Ising model on the tetragonal lattice of chains, with J₁, J₂, J₃′, W and h

The infinite tetragonal lattice of chains consists of the integer points (x, y, z), with metric R² = 3x² + 3y² + z². Each site has a spin σ = ±1, and H = Σ J σᵢσⱼ + Σ W σᵢσⱼσₖ − Σ h σᵢ, counting each pair once, with couplings labelled by symmetry class. W acts on every image of the right triangle (0,0,0), (1,0,0), (0,0,1) (8 per site).

class | R² | example | pairs per site
1 | 1 | (0,0,0) to (0,0,1) | 1
2 | 3 | (0,0,0) to (1,0,0) | 2
3′ | 4 | (0,0,0) to (0,0,2), Δz = ±2 | 1

Bound the ground-state energy per site, E₀, for (J₁, J₂, J₃′, W, h) = (−3, 1, 1, 1, 3), (−3, 1, −1, 1, 8) and (3, 1, 1, 1, 2).

With spatial averages M = ⟨σ⟩, C = ⟨σᵢσⱼ⟩ and T = ⟨σᵢσⱼσₖ⟩, the energy per site is E = J₁C₁ + 2J₂C₂ + J₃′C₃′ + 8WT − hM. An inequality that holds in every state of a small cluster can be averaged over all the cluster's symmetry images. That makes it a linear constraint on these moments in any configuration, periodic or not. Below, a, b, c, … are the values on a cluster's sites, in order, and brackets give the classes of their pairs. Each step adds a constraint that the last optimum violates, and minimizes E again. The steps were picked from a wider search, with the final certificate known.

For (−3, 1, 1, 1, 3), E = −3M − 3C₁ + 2C₂ + C₃′ + 8T. Term by term, E ≥ −17 at the moments (M, C₁, C₂, C₃′, T) = (1, 1, −1, −1, −1).
On the pair a (0,0,0), b (1,0,0) [in class 2], L₁ = ⟨(1−a)(1−b)⟩ = 1 − 2M + C₂ ≥ 0. It was −2 at the last optimum; now linear programming gives E ≥ −14 at (0, 1, −1, −1, −1).
On the straight row a (0,0,0), b (0,0,1), c (0,0,2) [ab, bc in class 1; ac in 3′], ⟨(a−b+c)²⟩ = 3 − 4C₁ + 2C₃′ ≥ 1, as the sum is odd, so L₂ = 1 − 2C₁ + C₃′ ≥ 0. It was −2; now E ≥ −12 at (0, 1, −1, 1, −1).
On (0,0,0), (1,0,0), (0,0,1) [ac in class 1; abc in T], ⟨(1−a)(1−b)(1+c) + (1+a)(1−b)(1−c)⟩ = 2 − 2M − 2C₁ + 2T, so L₃ = 1 − M − C₁ + T ≥ 0. It was −1; now E ≥ −11 at (0, 0, −1, −1, −1).
On (0,0,0), (1,0,0), (0,0,1) [ab in class 2; abc in T], ⟨(1−a)(1−b)(1+c) + (1+a)(1+b)(1+c)⟩ = 2 + 2M + 2C₂ + 2T, so L₄ = 1 + M + C₂ + T ≥ 0. It was −1; now E ≥ −29/3 at (1/3, −1/3, −1/3, −1, −1).
On (0,0,0), (0,0,2) [in class 3′], L₅ = ⟨(1−a)(1−b)⟩ = 1 − 2M + C₃′ ≥ 0. It was −2/3; now E ≥ −9 at (1/3, −1/3, −1/3, −1/3, −1).
On the rectangle a (0,0,0), b (1,0,0), c (0,0,1), d (1,0,1), add these lines, whose means follow the arrows:
  ab + cd → 2C₂
  abc + abd + acd + bcd → 4T
Over 2⁴ states the least sum is −2, so L₆ = 1 + C₂ + 2T ≥ 0. It was −4/3; now E ≥ −7 at (0, 0, 1, −1, −1).
On a (0,0,−1), b (0,0,0), c (1,0,0), d (0,0,1), add:
  ad → C₃′
  abc + bcd → 2T
Over 2⁴ states the least sum is −1, so L₇ = 1 + C₃′ + 2T ≥ 0. It was −2; now E ≥ −17/3 at (1/3, 1/3, −1/3, −1/3, −1/3).
The certificate is E + 17/3 = (1/6)L₂ + (8/3)L₃ + (1/6)L₅ + 2L₆ + (2/3)L₇, in which no term is negative. From above, a search of periodic cells suggests σ = −1 only where 3x + 3y + z ≡ 0, 1 mod 6 (6-site cell). Per cell 2 of 6, 8 of 12 and 4 of 6 pairs are antiparallel, which matches the optimum, so E₀ = −17/3.
Relative to the ordering energy (a uniformly random configuration’s energy minus this one’s), 17/3, the gap went 200%, 147%, 112%, 94%, 71%, 59%, 24%, 0, and dropping one constraint reopens it to 5.9% (L₂), 94% (L₃), 35% (L₆) or 24% (L₇). Dropping just L₅ costs nothing. The simpler choice of σ = −1 only where 2x + 2y + z ≡ 0 mod 4 (4-site cell) has moments (1/2, 0, 0, 0, −1/2), so the certificate's nonzero term is L₂ = 1, and it lies (1/6)·1 = 1/6 above the lower bound.

For (−3, 1, −1, 1, 8), E = −8M − 3C₁ + 2C₂ − C₃′ + 8T. With L₁ to L₇, E ≥ −12 at (1, −1, 1, 1, −1).
On (0,0,0), (0,0,1) [in class 1], L₈ = ⟨(1−a)(1−b)⟩ = 1 − 2M + C₁ ≥ 0. It was −2; now E ≥ −9 at (1/2, 0, 0, 1, −1/2).
The certificate is E + 9 = (1/4)L₁ + (9/2)L₃ + (7/4)L₆ + (3/2)L₈ + (1 − C₃′). Take σ = −1 only at (0,0,0), with periods (0,0,2), (1,1,0), (1,−1,0) (4-site cell). Per cell 2 of 4, 4 of 8 and 0 of 4 pairs are antiparallel, which matches the optimum, so E₀ = −9.
Relative to the ordering energy, 9, the gap went 33%, 0, and dropping one constraint reopens it to 3.7% (L₁), 100% (L₃), 26% (L₆) or 33% (L₈). For general couplings the multipliers are (12J₂ + h − 2J₁ − 24W)/8 on L₁, (8W + h − 2J₁ − 4J₂)/4 on L₃, (2J₁ + 4J₂ + 24W − h)/8 on L₆, (2J₁ − 4J₂ + 8W + h)/4 on L₈ and −J₃′ on (1 − C₃′). Varying h alone, the proof holds for 6 ≤ h ≤ 22. Above 22 the structure is beaten by σ = +1 everywhere, with moments (1, 1, 1, 1, 1).

For (3, 1, 1, 1, 2), E = −2M + 3C₁ + 2C₂ + C₃′ + 8T. With L₁ to L₈, E ≥ −8 at (0, −1, 1, 1, −1).
On the sites of L₃, ⟨(1−a)(1+b)(1−c) + (1+a)(1+b)(1+c)⟩ = 2 + 2M + 2C₁ + 2T, so L₉ = 1 + M + C₁ + T ≥ 0. It was −1; now E ≥ −20/3 at (1/3, −1/3, 1, 1, −1).
On the sites of L₆, add:
  ac + bd → 2C₁
  abc + abd + acd + bcd → 4T
Over 2⁴ states the least sum is −2, so L₁₀ = 1 + C₁ + 2T ≥ 0. It was −4/3; now E ≥ −6 at (0, −1, −1, −1, 0).
On the sites of L₂, (a+b+c)² ≥ 1 gives L₁₁ = 1 + 2C₁ + C₃′ ≥ 0. It was −2; now E ≥ −16/3 at (1/3, −1/3, −1/3, −1/3, −1/3).
The certificate is E + 16/3 = 2L₆ + (2/3)L₇ + L₈ + (4/3)L₁₀ + (1/3)L₁₁. Take σ = −1 only where x + y − z ≡ 0 mod 3 (3-site cell). Per cell 2 of 3, 4 of 6 and 2 of 3 pairs are antiparallel, which matches the optimum, so E₀ = −16/3.
Relative to the ordering energy, 16/3, the gap went 50%, 25%, 13%, 0, and dropping one constraint reopens it to 8.3% (L₆), 25% (L₁₀) or 13% (L₁₁). Dropping just L₇ or L₈ costs nothing. As C₁ = −1/3 − (1/3)L₇ + (1/3)L₁₀ + (1/3)L₁₁, any configuration within ε of E₀ has −1/3 − (1/2)ε ≤ C₁ ≤ −1/3 + ε.

The searches whose results were kept took 0.9 s.